Which types of cubic operator raise the lower bound

Example 1: protonated hydrogen cyanide with its C–H3 bond stretched to 1.20 Å, in 6-31+G

Protonated hydrogen cyanide (CH₂N⁺, SMILES C#[NH+]), with its C–H3 bond stretched from 1.07 to 1.20 Å. Its nuclei are fixed at these points, in Å:
C 0 0 0.592
N 0 0 −0.541
H3 0 0 1.792
H4 0 0 −1.557
We keep 10 electrons in 28 localized RHF/6-31+G orbitals, and freeze 4 core electrons. Filled in Hartree–Fock: 1 = σ(C–N), 2 = πx(C–N), 3 = πy(C–N), 4 = σ(C–H3), 5 = σ(N–H4). Empty: 6 = σ*(C–N), 7 = πx*(C–N), 8 = πy*(C–N), 9 = σ*(C–H3), 10 = σ*(N–H4). Outer (empty, and beyond the valence shells): 11–18 = s, s′, px, py, pz, px′, py′, pz′ on C; 19–26 = s, s′, px, py, pz, px′, py′, pz′ on N; 27 = s on H3; 28 = s on H4.

H is the Hamiltonian in these orbitals, defined by its integrals rounded to doubles, and E₀ is its lowest singlet energy, in this finite basis and not the continuum. Energies are in millihartree, measured from the Hartree–Fock energy, rounded to −93.10814 hartree. Hartree–Fock means the solution that our iterations reach, which need not be the lowest. Bounds are proved, rounding errors included, and other numbers are only computed. The bounds are rounded outwards, and the windows between them come from the printed numbers, as do percentages. A solve can stop short of its optimum, usually by under 0.1 millihartree, so two solves of the same program can differ slightly.

A lower bound L comes from a semidefinite program that writes H − L as a sum of squares, plus terms that vanish at this electron number and spin. The P, Q and G conditions supply the squares O†O in which O is a sum of terms a_p a_q (P), of terms a†_p a†_q (Q), or of terms a†_p a_q and a constant (G). The T2′ condition supplies (C + u)†(C + u) + (C + v)(C + v)†, whose three-body parts cancel. Here C is a sum of cubic terms a†_p a_q a_r, and u and v are sums of single annihilators. We use the doublet part of T2′, in which C has spin ½ and is a sum of terms E_pq a_r, where E_pq = a†_p↑ a_q↑ + a†_p↓ a_q↓. The dual program minimizes the energy over one- and two-electron density matrices that give the vanishing terms a zero mean and no allowed square a negative one. No real state need have these relaxed density matrices. A square's mean is a quadratic form in its coefficients, so each condition says that this form's matrix has no negative eigenvalue. To write it, we normal-order the terms with respect to Hartree–Fock, and count distinct products of spin-orbital operators as orthonormal.

An upper bound comes from a trial state, for which we try two or more choices of orbitals and starting point, suggested by a rough solve with T2′, and keep the most promising. Apart from the bound, we compute the state's second-order perturbation correction, from a random sample of its terms if there are too many to sum.

A selected-CI trial state of about 1 million determinants in natural orbitals gives E₀ ≤ −224.1, and second-order perturbation theory would lower its energy by 0.05. P, Q and G give E₀ ≥ −267.3, so the window between the bounds is 43.2 wide.

The whole T2′ matrix has rows for 28³ = 21952 index triples pqr. It gives E₀ ≥ −225.7, a window of 1.6. We now build it up by type, with u and v ranging over all orbitals. We sort the orbitals into classes: π = 2, 3 (filled π); Π = 7, 8 (empty π); f = 1, 4, 5 (other filled); e = 6, 9–28 (other empty). A pattern such as e†πe stands for the terms a†_p a_q a_r with p in e, one of q and r in π and the other in e, and ∗ is any orbital. Each round tries adding each of several patterns, and keeps the one that gains most per new triple. We stop after 11 rounds, or sooner if we have 94% of the whole matrix's gain or fewer than three candidates.

Before trying a change, we find the lowest and the fifth-lowest eigenvalue of the enlarged T2′ matrix at the present relaxed density matrices, in thousandths. A negative eigenvalue is a violation, and any above −0.05 is shown as 0.

We consider the patterns with at most one ∗. A round's candidates are those that hold under 45% of all triples and would add something, counting as one any that would add the same triples. If that makes 20 or more, we cut them down to those that would add at least 10% to our triples, or at least 2% of all triples. If there are more than twelve candidates, we make a quick estimate of the lowest eigenvalue with each, and try the seven with the lowest ratio of that to (new triples)^0.6, and four others at random.

Round 1. We try 11 of the 64 candidates.
pattern | new triples | lowest eigenvalue | fifth
π†Πf | 24 | −2.6 | 0
Π†πΠ | 16 | −3.5 | −2.8
Π†π∗ | 216 | −3.9 | −3.3
Π†Πf | 24 | 0 | 0
Π†Π∗ | 216 | −4.1 | −3.0
Π†ff | 18 | 0 | 0
Π†fe | 252 | −0.2 | 0
f†ΠΠ | 12 | 0 | 0
f†ff | 27 | −2.5 | 0
f†fe | 378 | −4.3 | −2.2
∗†πΠ | 224 | −3.5 | −3.1
Gains (here and below, from the unrounded bounds), largest first: f†fe 0.94, Π†π∗ 0.38, Π†Π∗ 0.33, ∗†πΠ 0.27, Π†πΠ 0.24, π†Πf 0.05, f†ff 0.04, Π†Πf 0.00, Π†ff 0.00, Π†fe 0.00, f†ΠΠ 0.00.
We add Π†πΠ, which makes 16 triples and gives E₀ ≥ −267.1, a window of 43.0.

Round 2, with Π†πΠ. We try 11 of the 63 candidates.
pattern | new triples | lowest eigenvalue | fifth
π†ΠΠ | 8 | −0.3 | 0
π†Πf | 24 | −1.4 | 0
π†e∗ | 1470 | −0.9 | −0.4
Π†ff | 18 | 0 | 0
Π†fe | 252 | −2.3 | −0.5
f†πf | 36 | −0.6 | 0
f†ff | 27 | −2.8 | 0
f†fe | 378 | −4.4 | −2.1
f†f∗ | 477 | −4.6 | −2.9
∗†ff | 252 | −3.0 | −0.1
∗†fe | 3528 | −5.3 | −3.1
Gains, largest first: ∗†fe 3.5, f†f∗ 1.0, f†fe 0.89, Π†fe 0.32, ∗†ff 0.07, f†ff 0.05, π†ΠΠ 0.04, π†e∗ 0.03, f†πf 0.02, π†Πf 0.01, Π†ff 0.00.
We add π†ΠΠ, which makes 24 triples and gives E₀ ≥ −267.0, a window of 42.9.

Round 3, with Π†πΠ and π†ΠΠ. We try 11 of the 62 candidates.
pattern | new triples | lowest eigenvalue | fifth
π†Πf | 24 | −1.4 | −0.1
π†f∗ | 318 | −1.8 | −1.0
Π†ππ | 8 | −0.4 | 0
f†πf | 36 | −1.7 | −0.1
f†Πf | 36 | −0.5 | −0.1
f†ff | 27 | −2.8 | 0
f†fe | 378 | −4.3 | −2.0
f†f∗ | 477 | −4.6 | −2.9
∗†πf | 336 | −1.8 | −0.1
∗†Πf | 336 | −1.7 | −1.5
∗†ff | 252 | −3.0 | −0.1
Gains, largest first: f†f∗ 1.0, f†fe 0.88, ∗†Πf 0.08, ∗†ff 0.08, π†f∗ 0.05, f†ff 0.05, ∗†πf 0.05, Π†ππ 0.04, f†πf 0.02, π†Πf 0.01, f†Πf 0.00.
We add Π†ππ, which makes 32 triples and gives E₀ ≥ −267.0, a window of 42.9.

Round 4, with Π†πΠ, π†ΠΠ and Π†ππ. We try 11 of the 61 candidates.
pattern | new triples | lowest eigenvalue | fifth
π†Πf | 24 | −1.3 | 0
Π†ΠΠ | 8 | 0 | 0
Π†fe | 252 | −2.6 | −0.5
f†ππ | 12 | 0 | 0
f†πf | 36 | −1.7 | 0
f†ff | 27 | −2.8 | 0
f†fe | 378 | −4.3 | −2.0
f†f∗ | 477 | −4.6 | −2.9
f†e∗ | 2205 | −4.6 | −2.5
∗†Πf | 336 | −1.6 | −1.4
∗†ff | 252 | −3.0 | −0.2
Gains, largest first: f†e∗ 1.3, f†f∗ 1.1, f†fe 0.87, Π†fe 0.35, ∗†ff 0.10, ∗†Πf 0.08, f†ff 0.05, f†πf 0.02, π†Πf 0.01, Π†ΠΠ 0.00, f†ππ 0.00.
We add f†f∗, which makes 509 triples and gives E₀ ≥ −265.9, a window of 41.8.

Round 5, with Π†πΠ, π†ΠΠ, Π†ππ and f†f∗. We try 11 of the 44 candidates.
pattern | new triples | lowest eigenvalue | fifth
π†f∗ | 318 | −2.9 | −1.4
Π†π∗ | 192 | −3.6 | −1.1
Π†Π∗ | 200 | −1.3 | −0.8
f†πe | 252 | −3.6 | −1.3
f†Πe | 252 | −7.0 | −0.1
f†Π∗ | 288 | −7.0 | −1.3
e†πf | 252 | −6.4 | −0.6
e†ff | 189 | −3.7 | −1.6
∗†πf | 300 | −6.4 | −1.4
∗†Πf | 300 | −3.0 | −2.0
∗†ff | 225 | −3.7 | −2.3
Gains, largest first: ∗†πf 3.4, ∗†ff 2.2, e†πf 2.1, π†f∗ 1.7, Π†π∗ 1.7, e†ff 1.6, ∗†Πf 1.4, f†Π∗ 1.3, f†Πe 0.85, f†πe 0.53, Π†Π∗ 0.37.
We add ∗†πf, which makes 809 triples and gives E₀ ≥ −262.5, a window of 38.4.

Round 6, with Π†πΠ, π†ΠΠ, Π†ππ, f†f∗ and ∗†πf. We try 11 of the 41 candidates.
pattern | new triples | lowest eigenvalue | fifth
f†ee | 1323 | −4.7 | −0.5
e†ππ | 84 | −3.6 | −0.3
e†πe | 1764 | −1.3 | −0.5
e†ΠΠ | 84 | −3.7 | −0.3
e†Πe | 1764 | −3.0 | −0.8
e†ff | 189 | −5.3 | −1.9
e†fe | 2646 | −2.7 | −1.5
∗†ππ | 104 | −3.7 | −1.3
∗†πΠ | 208 | −3.9 | −1.2
∗†ΠΠ | 104 | −3.7 | −0.6
∗†ff | 225 | −5.5 | −3.0
Gains, largest first: ∗†ff 7.9, e†ff 5.1, ∗†ππ 3.2, ∗†ΠΠ 3.1, e†ππ 3.0, e†fe 2.7, ∗†πΠ 2.4, e†ΠΠ 1.8, e†Πe 1.6, e†πe 1.0, f†ee 0.49.
We add e†ππ, which makes 893 triples and gives E₀ ≥ −259.5, a window of 35.4.

Round 7, with Π†πΠ, π†ΠΠ, Π†ππ, f†f∗, ∗†πf and e†ππ. We try 11 of the 38 candidates.
pattern | new triples | lowest eigenvalue | fifth
π†π∗ | 192 | −5.0 | −0.4
π†Π∗ | 208 | −3.1 | −0.7
π†e∗ | 1470 | −3.2 | −1.0
Π†f∗ | 294 | −4.6 | −0.6
Π†e∗ | 1470 | −3.2 | −1.2
e†π∗ | 1932 | −1.7 | −1.2
e†Πf | 252 | −3.4 | −0.6
e†ff | 189 | −5.2 | −2.0
∗†πΠ | 208 | −3.5 | −1.1
∗†Πe | 2352 | −3.3 | −2.3
∗†ff | 225 | −5.7 | −3.1
Gains, largest first: ∗†ff 11.2, e†ff 7.5, Π†f∗ 3.5, ∗†Πe 2.9, π†e∗ 2.8, e†π∗ 2.5, ∗†πΠ 2.3, Π†e∗ 2.2, π†Π∗ 1.8, π†π∗ 0.80, e†Πf 0.72.
We add ∗†ff, which makes 1118 triples and gives E₀ ≥ −248.3, a window of 24.2.

Round 8, with Π†πΠ, π†ΠΠ, Π†ππ, f†f∗, ∗†πf, e†ππ and ∗†ff. We try 11 of the 35 candidates.
pattern | new triples | lowest eigenvalue | fifth
π†π∗ | 192 | −7.1 | −0.9
π†Π∗ | 208 | −4.7 | −0.5
Π†πe | 168 | −1.7 | −0.3
Π†Πe | 168 | −0.3 | −0.1
Π†fe | 252 | −1.8 | −0.4
f†πe | 252 | −0.6 | −0.1
f†ee | 1323 | −0.9 | −0.1
e†Πf | 252 | −2.3 | −0.8
e†Πe | 1764 | −2.3 | −0.4
∗†πΠ | 208 | −5.0 | −0.6
∗†Πf | 300 | −2.3 | −1.1
Gains, largest first: ∗†πΠ 3.5, π†Π∗ 2.3, π†π∗ 2.2, ∗†Πf 2.2, e†Πf 1.5, e†Πe 1.4, Π†πe 0.65, Π†fe 0.65, f†πe 0.31, Π†Πe 0.23, f†ee 0.21.
We add ∗†πΠ, which makes 1326 triples and gives E₀ ≥ −244.8, a window of 20.7.

Round 9, with Π†πΠ, π†ΠΠ, Π†ππ, f†f∗, ∗†πf, e†ππ, ∗†ff and ∗†πΠ. We try 11 of the 32 candidates.
pattern | new triples | lowest eigenvalue | fifth
π†πe | 168 | −0.3 | −0.1
π†Πe | 168 | −1.5 | 0
π†Π∗ | 192 | −1.5 | −0.2
π†ee | 882 | −0.1 | 0
Π†πe | 168 | −2.1 | −0.2
Π†Π∗ | 200 | −1.2 | −0.2
Π†f∗ | 276 | −1.1 | −0.2
Π†ee | 882 | −0.1 | 0
Π†e∗ | 1470 | −3.0 | −0.5
∗†Πf | 300 | −1.7 | −0.8
∗†fe | 3150 | −2.4 | −1.7
Gains, largest first: ∗†fe 4.8, ∗†Πf 2.8, Π†e∗ 2.5, Π†πe 1.1, Π†f∗ 1.1, π†Π∗ 0.66, Π†Π∗ 0.56, π†Πe 0.39, π†πe 0.38, π†ee 0.10, Π†ee 0.10.
We add ∗†Πf, which makes 1626 triples and gives E₀ ≥ −242.1, a window of 18.0.

Round 10, with Π†πΠ, π†ΠΠ, Π†ππ, f†f∗, ∗†πf, e†ππ, ∗†ff, ∗†πΠ and ∗†Πf. We try 11 of the 26 candidates.
pattern | new triples | lowest eigenvalue | fifth
π†πe | 168 | −0.7 | −0.1
π†Πe | 168 | −1.2 | 0
π†ee | 882 | −0.1 | 0
π†e∗ | 1470 | −2.5 | −0.4
Π†πe | 168 | −1.8 | −0.4
Π†fe | 252 | −1.1 | −0.3
f†π∗ | 264 | −1.0 | −0.2
f†e∗ | 1827 | −1.6 | −0.4
e†Π∗ | 1848 | −2.1 | −0.9
∗†πe | 2352 | −3.1 | −1.4
∗†fe | 3150 | −2.3 | −1.8
Gains, largest first: ∗†πe 5.2, ∗†fe 4.6, π†e∗ 2.0, e†Π∗ 1.6, Π†πe 1.1, Π†fe 0.72, f†e∗ 0.64, π†πe 0.51, π†Πe 0.44, f†π∗ 0.27, π†ee 0.11.
We add Π†πe, which makes 1794 triples and gives E₀ ≥ −241.0, a window of 16.9.

Round 11, with Π†πΠ, π†ΠΠ, Π†ππ, f†f∗, ∗†πf, e†ππ, ∗†ff, ∗†πΠ, ∗†Πf and Π†πe. We try 11 of the 20 candidates.
pattern | new triples | lowest eigenvalue | fifth
π†ee | 882 | −1.4 | 0
π†e∗ | 1470 | −1.9 | −0.4
Π†fe | 252 | −1.1 | −0.4
Π†e∗ | 1302 | −1.2 | −0.5
f†π∗ | 264 | −0.8 | −0.1
f†Π∗ | 264 | −1.0 | −0.1
f†ee | 1323 | −2.0 | −0.5
f†e∗ | 1827 | −2.4 | −0.9
e†fe | 2646 | −2.2 | −1.5
∗†πe | 2184 | −2.2 | −1.3
∗†Πe | 2352 | −2.2 | −0.9
Gains, largest first: e†fe 4.4, ∗†πe 4.1, ∗†Πe 2.4, π†e∗ 2.2, f†e∗ 1.8, Π†e∗ 1.4, f†ee 1.1, Π†fe 0.96, π†ee 0.90, f†Π∗ 0.45, f†π∗ 0.24.
We add Π†fe, which makes 2046 triples and gives E₀ ≥ −240.0, a window of 15.9.

So 9.3% of the triples gain 27.3 of the possible 41.6, or 66%.

Example 2: the molecule CH₃NS₂ (SMILES SN1CS1) with its C–S4 bond stretched to 2.00 Å, in the valence orbitals of 6-31G

The definitions and methods carry over from above, with every symbol now referring to this example.

The molecule CH₃NS₂ (SMILES SN1CS1, with its heavy atoms numbered from the left), with its C–S4 bond stretched from 1.78 to 2.00 Å. Its nuclei are fixed at these points, in Å:
S1 −0.164 0.076 −1.612
N 0.524 −0.243 −0.081
C −0.067 −1.231 0.727
S4 −0.068 0.656 1.387
H5 0.871 0.824 −2.004
H6 −1.045 −1.629 0.499
H7 0.614 −1.831 1.309
We keep 24 electrons in 19 localized RHF/6-31G valence orbitals, freeze 24 core electrons and leave out everything beyond the span of the intrinsic atomic orbitals (built on a minimal ANO-RCC basis). Filled in Hartree–Fock: 1 = sp(S1), 2 = p(S1), 3 = σ(S1–N), 4 = σ(S1–H5), 5 = sp(N), 6 = σ(N–C), 7 = σ(N–S4), 8 = p(C) − p(S4), 9 = σ(C–H6), 10 = σ(C–H7), 11 = s(S4), 12 = p(S4). Empty: 13 = σ*(S1–N), 14 = σ*(S1–H5), 15 = σ*(N–C), 16 = σ*(N–S4), 17 = σ*(C–S4), 18 = σ*(C–H6), 19 = σ*(C–H7).

Energies are in millihartree, measured from the Hartree–Fock energy, rounded to −888.85059 hartree.

A selected-CI trial state of about 500,000 determinants in localized orbitals gives E₀ ≤ −198.3, and second-order perturbation theory would lower its energy by 0.46. P, Q and G give E₀ ≥ −255.4, so the window between the bounds is 57.1 wide.

The whole T2′ matrix has rows for 19³ = 6859 index triples pqr. It gives E₀ ≥ −200.9, a window of 2.6. We now build it up by type, with u and v ranging over all orbitals. We sort the orbitals into classes: c = 7, 8, 13, 16, 17 (most correlated, with an occupation in the trial state more than 0.04 from Hartree–Fock's); f = 1–6, 9–12 (other filled); e = 14, 15, 18, 19 (other empty). A pattern such as e†ce stands for the terms a†_p a_q a_r with p in e, one of q and r in c and the other in e.

We consider the patterns with a class for every index.

Round 1. We try 11 of the 18 candidates.
pattern | new triples | lowest eigenvalue | fifth
c†cc | 125 | −5.7 | −2.6
c†cf | 500 | −2.2 | 0
c†ff | 500 | 0 | 0
c†fe | 400 | −3.4 | −1.8
f†fe | 800 | −5.1 | −3.7
f†ee | 160 | −4.0 | 0
e†cc | 100 | 0 | 0
e†cf | 400 | 0 | 0
e†ff | 400 | −4.4 | 0
e†fe | 320 | −4.3 | −2.9
e†ee | 64 | −1.2 | 0
Gains (here and below, from the unrounded bounds), largest first: f†fe 3.1, e†fe 2.0, e†ff 0.86, f†ee 0.65, c†fe 0.34, c†cc 0.20, c†cf 0.08, c†ff 0.01, e†ee 0.01, e†cc 0.00, e†cf 0.00.
We add e†fe, which makes 320 triples and gives E₀ ≥ −253.4, a window of 55.1.

Round 2, with e†fe. We try 11 of the 17 candidates.
pattern | new triples | lowest eigenvalue | fifth
c†cc | 125 | −5.9 | −3.1
c†cf | 500 | −3.8 | −2.0
c†ce | 200 | −4.0 | −1.4
c†fe | 400 | −3.6 | −2.7
c†ee | 80 | −1.8 | −0.8
f†cc | 250 | −4.7 | −1.2
f†ce | 400 | −4.3 | −1.5
f†ee | 160 | −7.5 | −3.4
e†cf | 400 | −1.9 | −1.0
e†ce | 160 | −3.3 | −2.0
e†ff | 400 | −4.3 | −0.5
Gains, largest first: f†ee 3.1, f†cc 2.2, f†ce 1.9, c†ce 1.8, c†fe 1.7, c†cf 1.6, c†cc 1.0, e†cf 0.91, e†ff 0.90, e†ce 0.71, c†ee 0.56.
We add f†ee, which makes 480 triples and gives E₀ ≥ −250.3, a window of 52.0.

Round 3, with e†fe and f†ee. We try 11 of the 16 candidates.
pattern | new triples | lowest eigenvalue | fifth
c†cc | 125 | −6.9 | −3.2
c†cf | 500 | −5.4 | −2.9
c†ce | 200 | −4.4 | −1.5
c†ee | 80 | −1.4 | −0.5
f†cc | 250 | −5.9 | −1.7
f†ce | 400 | −4.7 | −1.6
f†ff | 1000 | −7.5 | −4.7
f†fe | 800 | −3.2 | −2.2
e†cf | 400 | −2.0 | −1.1
e†ce | 160 | −2.4 | −1.8
e†ff | 400 | −2.2 | −0.5
Gains, largest first: f†ff 4.2, f†cc 3.1, f†ce 3.0, c†cf 2.6, c†ce 2.5, f†fe 2.1, c†cc 1.4, e†cf 1.3, c†ee 0.66, e†ce 0.66, e†ff 0.42.
We add c†ce, which makes 680 triples and gives E₀ ≥ −247.8, a window of 49.5.

Round 4, with e†fe, f†ee and c†ce. We try 11 of the 15 candidates.
pattern | new triples | lowest eigenvalue | fifth
c†cc | 125 | −8.5 | −3.7
c†cf | 500 | −6.9 | −5.4
c†ff | 500 | −1.4 | −0.5
c†fe | 400 | −4.8 | −2.9
f†cc | 250 | −7.1 | −2.3
f†cf | 1000 | −4.4 | −3.3
f†ce | 400 | −5.9 | −2.2
f†fe | 800 | −3.6 | −2.4
e†cf | 400 | −2.3 | −1.4
e†ce | 160 | −2.7 | −1.6
e†ff | 400 | −4.9 | −0.5
Gains, largest first: f†cc 4.9, c†cf 4.4, f†ce 4.3, f†cf 3.1, f†fe 2.7, c†fe 2.6, c†cc 1.8, e†cf 1.6, e†ff 1.1, e†ce 0.71, c†ff 0.46.
We add f†cc, which makes 930 triples and gives E₀ ≥ −242.9, a window of 44.6.

Round 5, with e†fe, f†ee, c†ce and f†cc. We try 11 of the 14 candidates.
pattern | new triples | lowest eigenvalue | fifth
c†cc | 125 | −11.6 | −6.7
c†cf | 500 | −6.0 | −4.7
c†ff | 500 | −2.1 | −0.6
c†fe | 400 | −4.3 | −3.0
c†ee | 80 | −1.2 | −0.3
f†cf | 1000 | −5.4 | −3.9
f†ce | 400 | −7.0 | −3.7
e†cc | 100 | −5.0 | −1.5
e†ce | 160 | −3.2 | −1.4
e†ff | 400 | −4.4 | −0.4
e†ee | 64 | −1.5 | −0.6
Gains, largest first: f†ce 7.7, c†cc 4.5, c†cf 4.3, f†cf 3.7, c†fe 2.8, e†ff 1.1, e†ce 0.97, c†ee 0.88, e†cc 0.83, c†ff 0.74, e†ee 0.27.
We add c†cc, which makes 1055 triples and gives E₀ ≥ −238.5, a window of 40.2.

Round 6, with e†fe, f†ee, c†ce, f†cc and c†cc. We try 11 of the 13 candidates.
pattern | new triples | lowest eigenvalue | fifth
c†cf | 500 | −5.5 | −4.3
c†ff | 500 | −4.2 | −0.8
c†ee | 80 | −1.6 | −0.5
f†cf | 1000 | −7.3 | −4.7
f†ce | 400 | −9.3 | −4.5
f†fe | 800 | −4.3 | −2.4
e†cc | 100 | −5.0 | −1.4
e†cf | 400 | −3.3 | −1.8
e†ce | 160 | −3.8 | −1.6
e†ff | 400 | −4.5 | −2.2
e†ee | 64 | −1.7 | −0.9
Gains, largest first: f†ce 13.3, f†cf 5.7, c†cf 4.3, f†fe 3.8, e†cf 2.7, e†ff 1.3, e†ce 1.2, c†ff 1.1, c†ee 0.89, e†cc 0.84, e†ee 0.34.
We add f†ce, which makes 1455 triples and gives E₀ ≥ −225.2, a window of 26.9.

Round 7, with e†fe, f†ee, c†ce, f†cc, c†cc and f†ce.
pattern | new triples | lowest eigenvalue | fifth
c†cf | 500 | −4.9 | −3.5
c†ff | 500 | −5.1 | −0.6
c†fe | 400 | −3.8 | −2.5
c†ee | 80 | −2.1 | −0.4
f†cf | 1000 | −7.8 | −4.4
f†ff | 1000 | −4.0 | −2.6
f†fe | 800 | −4.0 | −2.2
e†cc | 100 | −4.2 | −1.3
e†cf | 400 | −1.8 | −1.0
e†ce | 160 | −4.2 | −2.1
e†ff | 400 | −3.8 | −0.8
e†ee | 64 | −1.4 | −0.6
Gains, largest first: f†cf 5.5, c†cf 4.0, f†fe 3.9, f†ff 3.3, c†fe 2.1, c†ee 1.3, e†cf 1.3, e†ff 1.3, e†ce 1.2, c†ff 1.1, e†cc 0.85, e†ee 0.36.
We add c†ee, which makes 1535 triples and gives E₀ ≥ −223.9, a window of 25.6.

Round 8, with e†fe, f†ee, c†ce, f†cc, c†cc, f†ce and c†ee.
pattern | new triples | lowest eigenvalue | fifth
c†cf | 500 | −5.2 | −3.6
c†ff | 500 | −5.0 | −0.4
c†fe | 400 | −3.9 | −2.7
f†cf | 1000 | −7.8 | −4.5
f†ff | 1000 | −4.3 | −2.6
f†fe | 800 | −3.9 | −2.4
e†cc | 100 | −4.1 | −1.1
e†cf | 400 | −1.6 | −0.9
e†ce | 160 | −4.0 | −2.2
e†ff | 400 | −4.0 | −0.9
e†ee | 64 | −1.4 | −0.7
Gains, largest first: f†cf 5.6, c†cf 4.2, f†fe 3.9, f†ff 3.4, c†fe 2.0, e†ff 1.4, e†cf 1.2, e†ce 1.0, c†ff 0.84, e†cc 0.83, e†ee 0.33.
We add c†cf, which makes 2035 triples and gives E₀ ≥ −219.7, a window of 21.4.

Round 9, with e†fe, f†ee, c†ce, f†cc, c†cc, f†ce, c†ee and c†cf.
pattern | new triples | lowest eigenvalue | fifth
c†ff | 500 | −3.6 | −0.4
c†fe | 400 | −3.2 | −2.4
f†cf | 1000 | −4.0 | −2.9
f†ff | 1000 | −2.5 | −1.8
f†fe | 800 | −3.5 | −2.2
e†cc | 100 | −2.1 | −0.8
e†cf | 400 | −1.9 | −0.9
e†ce | 160 | −2.2 | −1.2
e†ff | 400 | −4.8 | −0.6
e†ee | 64 | −2.5 | −0.7
Gains, largest first: f†fe 5.0, f†cf 4.6, e†ff 3.9, f†ff 2.9, c†fe 2.5, c†ff 1.3, e†cf 1.2, e†ee 1.1, e†ce 0.89, e†cc 0.62.
We add e†ee, which makes 2099 triples and gives E₀ ≥ −218.7, a window of 20.4.

Round 10, with e†fe, f†ee, c†ce, f†cc, c†cc, f†ce, c†ee, c†cf and e†ee.
pattern | new triples | lowest eigenvalue | fifth
c†ff | 500 | −3.5 | −0.7
c†fe | 400 | −2.7 | −2.1
f†cf | 1000 | −4.2 | −2.8
f†ff | 1000 | −2.6 | −1.9
f†fe | 800 | −2.9 | −2.1
e†cc | 100 | −1.5 | −0.5
e†cf | 400 | −1.5 | −0.5
e†ce | 160 | −1.2 | −0.8
e†ff | 400 | −3.3 | −0.8
Gains, largest first: f†cf 5.2, f†fe 4.9, f†ff 3.4, e†ff 3.3, c†fe 2.3, c†ff 1.8, e†cf 1.0, e†ce 0.72, e†cc 0.56.
We add e†ff, which makes 2499 triples and gives E₀ ≥ −215.4, a window of 17.1.

Round 11, with e†fe, f†ee, c†ce, f†cc, c†cc, f†ce, c†ee, c†cf, e†ee and e†ff.
pattern | new triples | lowest eigenvalue | fifth
c†ff | 500 | −4.7 | −1.0
c†fe | 400 | −1.9 | −1.3
f†cf | 1000 | −4.0 | −2.5
f†ff | 1000 | −2.2 | −1.6
f†fe | 800 | −2.2 | −1.8
e†cc | 100 | −1.3 | −0.4
e†cf | 400 | −0.8 | −0.4
e†ce | 160 | −2.2 | −0.4
Gains, largest first: f†cf 5.1, f†fe 4.2, c†ff 3.5, f†ff 3.4, c†fe 1.8, e†cf 1.0, e†cc 0.60, e†ce 0.55.
We add c†ff, which makes 2999 triples and gives E₀ ≥ −211.9, a window of 13.6.

So 44% of the triples gain 43.5 of the possible 54.5, or 80%.